From D towards DQG, one inequality at a time: BeH₂⁻, (5e, 6o)

The model geometry is C2v, with these bond lengths in Å: each Be–H 1.41. Angle: H1–Be–H2 127°. H is the Coulomb Hamiltonian of 5 electrons in the 6 natural orbitals of a ²A₁ CASSCF/cc-pVDZ solution, with 1 inner orbital (1 a₁) kept full. This finite model is defined by its integrals in double precision, and its lower bounds say nothing about the continuum.

Orbitals (C2v labels; main atomic weights):
1 (a₁): σ(Be–H); H 1s 62%, Be 2s 36%
2 (b₂): σ(Be–H); H 1s 85%, Be 2p 15%
3 (a₁): on Be; Be 2p 54%, Be 2s 30%
4 (a₁): σ*(Be–H); Be 2p 33%, Be 2s 31%, H 1s 30%
5 (b₂): σ*(Be–H); Be 2p 79%, H 1s 14%
6 (b₁): Be 2pπ

The determinant Φ with occupations |221000⟩ and unpaired spins up lies at −15.7229 hartree. E is H's lowest doublet eigenvalue, in millihartree (mEh) from there, and −E will be called the correlation energy. Starting from the D lower bound, how much does each short violated inequality of type Q or G buy?

Energy bounds are rounded outwards (lower ones down, upper ones up). The gaps and percentages that follow come from the printed numbers.

⟨H⟩ is linear in the one- and two-electron density matrices (the moments), so its minimum under conditions that every state obeys is a lower bound, here certified in interval arithmetic. The minimizing moments are called the optimum. With annihilators a, occupations n = a†a and their total N, ⟨B†B⟩ ≥ 0 for any linear combination B of monomials aa (D), a†a† (Q) or a†a (G). With S_z = S = 1/2, the sum rules are ⟨X(N↑ − 3)⟩ = ⟨X(N↓ − 2)⟩ = ⟨XS₊⟩ = 0 for X = 1 or a†a.

Full CI (59 ²A₁ functions) gives a state Ψ with the leading weights |221000⟩ 0.978, |111110⟩ 0.0072, |201200⟩ 0.0035, |021200⟩ 0.0024, |201020⟩ 0.0023, |021002⟩ 0.0021 and occupations 1.980, 1.977, 1.001, 0.021, 0.016, 0.005. Ψ proves E ≤ −28.795 and is numerically exact, so a lower bound's gap to that is its own slack. D gives E ≥ −1297.7, a gap of 4407% of the correlation energy, and DQG gives E ≥ −30.724 (6.7%, in 0.1 s). Each step below finds a few monomials that expose a violation in the last optimum, imposes the condition on all their combinations (a small block of its matrix), and minimizes again. Progress is given as a share of the way from D to DQG. Moments are uncertified, and those of the D optimum include the occupations 2.349, 2.435, 0.004, 0.147, 0.064, 0.001.

Step 1. The optimum violates G on orbitals 1, 2 [σ(Be–H)]. Take B₁ = a†₁↑a₂↓ and B₂ = a†₂↑a₁↓.
rounded mean of | Ψ | D
B₁†B₁ = (1−n₁↑)n₂↓ = n₂↓ − n₁↑n₂↓ | 0.006 | 0.057
B₂†B₂ = n₁↓(1−n₂↑) = n₁↓ − n₁↓n₂↑ | 0.007 | 0.023
B₁†B₂ = a†₂↓a₁↑a†₂↑a₁↓ = −a†₂↑a†₂↓a₁↓a₁↑ | −0.006 | 1.829
In the last column the cross term's size exceeds the Cauchy–Schwarz limit √(0.057×0.023) = 0.036. For B = B₁ − B₂, ⟨B†B⟩ = 0.057 + 0.023 − 2×1.829 = −3.578, against 0.025 in Ψ. Then E ≥ −766.0, up by 531.7, and 42% of the way.

Step 2. The optimum violates G on orbitals 1, 2 [σ(Be–H)]. For B = a†₁↑a₂↑, B†B = (1−n₁↑)n₂↑ = n₂↑ − n₁↑n₂↑ has the mean 0.010 in Ψ, but −1.140 in that optimum. Then E ≥ −675.2, up by 90.8, and 49% of the way.

Step 3. The optimum violates G on orbital 2 [σ(Be–H)]. For B = a†₂↑a₂↓, B†B = (1−n₂↑)n₂↓ = n₂↓ − n₂↑n₂↓ has the mean 0.004 in Ψ, but −0.567 in that optimum. Then E ≥ −587.4, up by 87.8, and 56% of the way.

Step 4. The optimum violates Q on orbitals 1, 2 [σ(Be–H)]. For B = a†₁↑a†₂↓, B†B = (1−n₁↑)(1−n₂↓) = 1 − n₁↑ − n₂↓ + n₁↑n₂↓ has the mean 0.004 in Ψ, but −0.557 in that optimum. Then E ≥ −520.8, up by 66.6, and 61% of the way.

Step 5. The optimum violates G on orbitals 2 [σ(Be–H)] and 3 [on Be]. For B = a†₂↑a₃↓, B†B = (1−n₂↑)n₃↓ = n₃↓ − n₂↑n₃↓ has the mean 0.001 in Ψ, but −0.749 in that optimum. Then E ≥ −444.9, up by 75.9, and 67% of the way.

Step 6. The optimum violates G on orbitals 1, 2 [σ(Be–H)] and 5 [σ*(Be–H)]. Take B₁ = a†₁↓a₅↓ and B₂ = a†₂↑a₁↑.
rounded mean of | Ψ | after step 5
B₁†B₁ = (1−n₁↓)n₅↓ = n₅↓ − n₁↓n₅↓ | 0.003 | 0.157
B₂†B₂ = n₁↑(1−n₂↑) = n₁↑ − n₁↑n₂↑ | 0.011 | −0.153
B₁†B₂ = a†₅↓a₁↓a†₂↑a₁↑ = a†₂↑a†₅↓a₁↓a₁↑ | 0.000 | −0.551
The last column's −0.153 for B₂ is already impossible, and the cross term makes it worse. For B = B₁ + B₂, ⟨B†B⟩ = 0.157 − 0.153 − 2×0.551 = −1.098, against 0.014 in Ψ. Then E ≥ −413.3, up by 31.6, and 70% of the way.

Step 7. The optimum violates G on orbitals 1, 2 [σ(Be–H)] and 3 [on Be]. Take B₁ = a†₁↑a₂↓ and B₂ = a†₂↑a₃↓.
rounded mean of | Ψ | after step 6
B₁†B₁ = (1−n₁↑)n₂↓ = n₂↓ − n₁↑n₂↓ | 0.006 | 0.140
B₂†B₂ = (1−n₂↑)n₃↓ = n₃↓ − n₂↑n₃↓ | 0.001 | 0.000
B₁†B₂ = a†₂↓a₁↑a†₂↑a₃↓ = −a†₂↑a†₂↓a₃↓a₁↑ | 0.000 | 0.502
In the last column B₂ has a mean square of about zero, which by Cauchy–Schwarz leaves no room for such a cross term. For B = B₁ − B₂, ⟨B†B⟩ = 0.140 + 0.000 − 2×0.502 = −0.864, against 0.007 in Ψ. Then E ≥ −392.0, up by 21.3, and 71% of the way.

Step 8. The optimum violates G on orbitals 1, 2 [σ(Be–H)] and 3 [on Be]. Take B₁ = a†₁↓a₂↓ and B₂ = a†₂↑a₃↑.
rounded mean of | Ψ | after step 7
B₁†B₁ = (1−n₁↓)n₂↓ = n₂↓ − n₁↓n₂↓ | 0.010 | 0.115
B₂†B₂ = (1−n₂↑)n₃↑ = n₃↑ − n₂↑n₃↑ | 0.011 | 0.104
B₁†B₂ = a†₂↓a₁↓a†₂↑a₃↑ = −a†₂↑a†₂↓a₃↑a₁↓ | 0.001 | −0.770
In the last column the cross term's size exceeds the Cauchy–Schwarz limit √(0.115×0.104) = 0.109. For B = B₁ + B₂, ⟨B†B⟩ = 0.115 + 0.104 − 2×0.770 = −1.321, against 0.023 in Ψ. Then E ≥ −372.1, up by 19.9, and 73% of the way.

Step 9. The optimum violates G on orbitals 1, 2 [σ(Be–H)] and 4 [σ*(Be–H)]. Take B₁ = a†₄↑a₂↑ and B₂ = a†₁↑a₂↑.
rounded mean of | Ψ | after step 8
B₁†B₁ = n₂↑(1−n₄↑) = n₂↑ − n₂↑n₄↑ | 0.984 | 0.352
B₂†B₂ = (1−n₁↑)n₂↑ = n₂↑ − n₁↑n₂↑ | 0.010 | 0.113
B₁†B₂ = −n₂↑a†₁↑a₄↑ | 0.004 | −0.662
In the last column the cross term's size exceeds the Cauchy–Schwarz limit √(0.352×0.113) = 0.199. For B = B₁ + B₂, ⟨B†B⟩ = 0.352 + 0.113 − 2×0.662 = −0.859, against 1.002 in Ψ. Then E ≥ −356.5, up by 15.6, and 74% of the way.

Step 10. The optimum violates Q on orbitals 1 [σ(Be–H)], 3 [on Be] and 4 [σ*(Be–H)]. Take B₁ = a†₁↑a†₄↑ and B₂ = a†₃↑a†₄↑.
rounded mean of | Ψ | after step 9
B₁†B₁ = (1−n₁↑)(1−n₄↑) = 1 − n₁↑ − n₄↑ + n₁↑n₄↑ | 0.005 | −0.042
B₂†B₂ = (1−n₃↑)(1−n₄↑) = 1 − n₃↑ − n₄↑ + n₃↑n₄↑ | 0.001 | −0.059
B₁†B₂ = −(1 − n₄↑)a†₃↑a₁↑ | 0.001 | −0.351
The last column's −0.059 for B₂ is already impossible, and the cross term makes it worse. For B = B₁ + B₂, ⟨B†B⟩ = −0.042 − 0.059 − 2×0.351 = −0.803, against 0.008 in Ψ. Then E ≥ −342.4, up by 14.1, and 75% of the way.

Some later steps, taken in the same way:
step | type | the block's lowest eigenvalue | E ≥ | of the way | gap over −E
15 | G | −0.31 | −248.8 | 83% | 764%
20 | Q | −0.23 | −194.9 | 87% | 577%
30 | G | −0.12 | −137.6 | 92% | 378%
40 | Q | −0.074 | −117.3 | 93% | 307%

At step 10, withdrawing the block of step 1, 2, 3, 4, 5, 6, 7, 8, 9 or 10 would cost 227.7, under 0.1, 95.4, 164.0, under 0.1, 23.9, 21.5, 25.9, 3.9 or 14.1 mEh. After step 40, the whole matrices still have an eigenvalue of −0.31 in Q and −0.50 in G.